Consistent marginals for the spin-1 Heisenberg ladder with unequal legs, and with single-ion anisotropy

Each cell n ∈ ℤ has spins aₙ and bₙ of length 1 (ħ = 1), and

H = Σₙ [aₙ·aₙ₊₁ + 0.5 bₙ·bₙ₊₁ + 0.75 aₙ·bₙ − 0.25 [(aᶻₙ)² + (bᶻₙ)²]].

Bound the ground-state energy per cell, e, by requiring a cluster's density matrix to look translation invariant.

Gaps and percentages come from the printed, rounded numbers, unless stated otherwise.

On the consecutive sites a₁, b₁, a₂, b₂, a₃ (written a₁…a₃), sharing each term equally among its copies gives

K = (1/2) (a₁·a₂ + a₂·a₃ + b₁·b₂) + (3/8) (a₁·b₁ + a₂·b₂) − (1/12) [(aᶻ₁)² + (aᶻ₂)² + (aᶻ₃)²] − (1/8) [(bᶻ₁)² + (bᶻ₂)²],

whose translates add up to H. The lowest sectors of K begin at −3.395 for total Sᶻ = 0 (51 states), −3.4814 for ±1 (45) and −2.746 for ±2 (30). So e ≥ −3.4814 (bounds are verified and rounded outwards). Averaged over translations, the true state has the same reduced density matrix (marginal) on a₁b₁a₂ and a₂b₂a₃, and minimizing ⟨K⟩ under that condition raises the bound to −3.4112. To see what matters, each row below requires one more operator to have the same mean on all its copies in the cluster. Each was picked for its gain and simplicity, from up to 13 tried at that step.

operator | copies' means in the previous optimal density matrix | e ≥ | part of the full gain so far | lost if only this row is dropped (from unrounded values)
aₙ·bₙ | −1.35, −1.15 | −3.4604 | 30% | 22%
bˣₙaˣₙ₊₁ + bʸₙaʸₙ₊₁ | 0.44, 0.32 | −3.4339 | 68% | 35%
aᶻₙbᶻₙ | −0.610, −0.536 | −3.4270 | 77% | 3%
bᶻₙaᶻₙ₊₁ | 0.458, 0.408 | −3.4168 | 92% | 19%
(aᶻₙ)² | 0.784, 0.745, 0.773 | −3.4138 | 96% | 5%
(bᶻₙ)² | 0.766, 0.742 | −3.4130 | 97% | 1%
aˣₙaˣₙ₊₁ + aʸₙaʸₙ₊₁ | −0.761, −0.803 | −3.4124 | 98% | 0.8%

The multipliers of these conditions add terms that cancel between translates. Rounded, they give the certificate

K′ = 0.5 a₁·a₂ + 0.5 a₂·a₃ + 0.5 b₁·b₂ + 0.2 a₁·b₁ + 0.55 a₂·b₂ − 0.25 (aᶻ₂)² − 0.05 (bᶻ₁)² − 0.2 (bᶻ₂)² + 0.65 (bˣ₁aˣ₂ + bʸ₁aʸ₂) − 0.65 (bˣ₂aˣ₃ + bʸ₂aʸ₃) − 0.05 aᶻ₁bᶻ₁ + 0.05 aᶻ₂bᶻ₂ + 0.45 bᶻ₁aᶻ₂ − 0.45 bᶻ₂aᶻ₃ + 0.05 (aˣ₁aˣ₂ + aʸ₁aʸ₂) − 0.05 (aˣ₂aˣ₃ + aʸ₂aʸ₃).

The lowest sectors of K′ begin at −3.408 for total Sᶻ = 0, −3.4144 for ±1 and −3.325 for ±2. So e ≥ −3.4144. The last row's −3.4124 uses the multipliers before rounding, and the full −3.4112 uses all the conditions, in separate certificates.

Matrix-product states of bond dimension χ give e ≤ −3.078 (χ = 2), −3.195 (χ = 4), −3.210 (χ = 8) and −3.214 (χ = 16 to 32). The best product state found has −2.750, so the correlation energy is about 0.464. The table's three lower bounds impose no condition, equal means for the terms of H, and equal marginals. The gap from the third to −3.214 is given relative to the correlation energy.

best cluster tried of each length | states | no condition | terms of H | marginals | gap | time
a₁…b₂ | 81 | −3.831 | −3.831 | −3.831 | 133% | 0.09 s
a₁…a₃ | 243 | −3.4814 | −3.438 | −3.4112 | 43% | 0.2 s
b₁…a₄ | 729 | −3.382 | −3.325 | −3.298 | 18% | 2 s

Hence −3.298 ≤ e ≤ −3.214. The lower bound comes from the marginals on b₁…a₄, by a separate certificate that is not printed. On b₁…a₄, operators outside H close 24% of the gap left at −3.325.

uncertified mean (a selection) | optimum on 5 spins | on 6 | trial state
aₙ·aₙ₊₁ | −1.380 | −1.293 | −1.236
bₙ·bₙ₊₁ | −1.572 | −1.285 | −1.201
aₙ·bₙ | −1.163 | −1.302 | −1.269
(aᶻₙ)² | 0.745 | 0.763 | 0.838
(bᶻₙ)² | 0.745 | 0.781 | 0.867
bˣₙaˣₙ₊₁ + bʸₙaʸₙ₊₁ | 0.486 | 0.415 | 0.245
aᶻₙbᶻₙ | −0.513 | −0.604 | −0.749
bᶻₙaᶻₙ₊₁ | 0.456 | 0.509 | 0.686

The optimum has entropy 1.59 bits on a₁…a₃ but 2.56 on a₁b₁a₂, a drop that no translation-invariant state can have. On b₁…a₄ the drop is 0.40 bits.

With coefficient g on O = (aᶻₙ)² + (bᶻₙ)², equal marginals within b₁…a₄ and freshly optimized trial states with χ ≤ 16 give:

g | e ≥ | e ≤ | product state | gap | ⟨O⟩ at the optimum | in the trial state
−0.125 | −3.112 | −3.006 | −2.500 | 21% | 1.442 | 1.619
−0.25 | −3.298 | −3.214 | −2.750 | 18% | 1.543 | 1.706
−0.375 | −3.497 | −3.431 | −3.000 | 15% | 1.629 | 1.759
−0.5 | −3.705 | −3.653 | −3.250 | 13% | 1.696 | 1.796
−0.75 | −4.141 | −4.109 | −3.750 | 8.9% | 1.789 | 1.844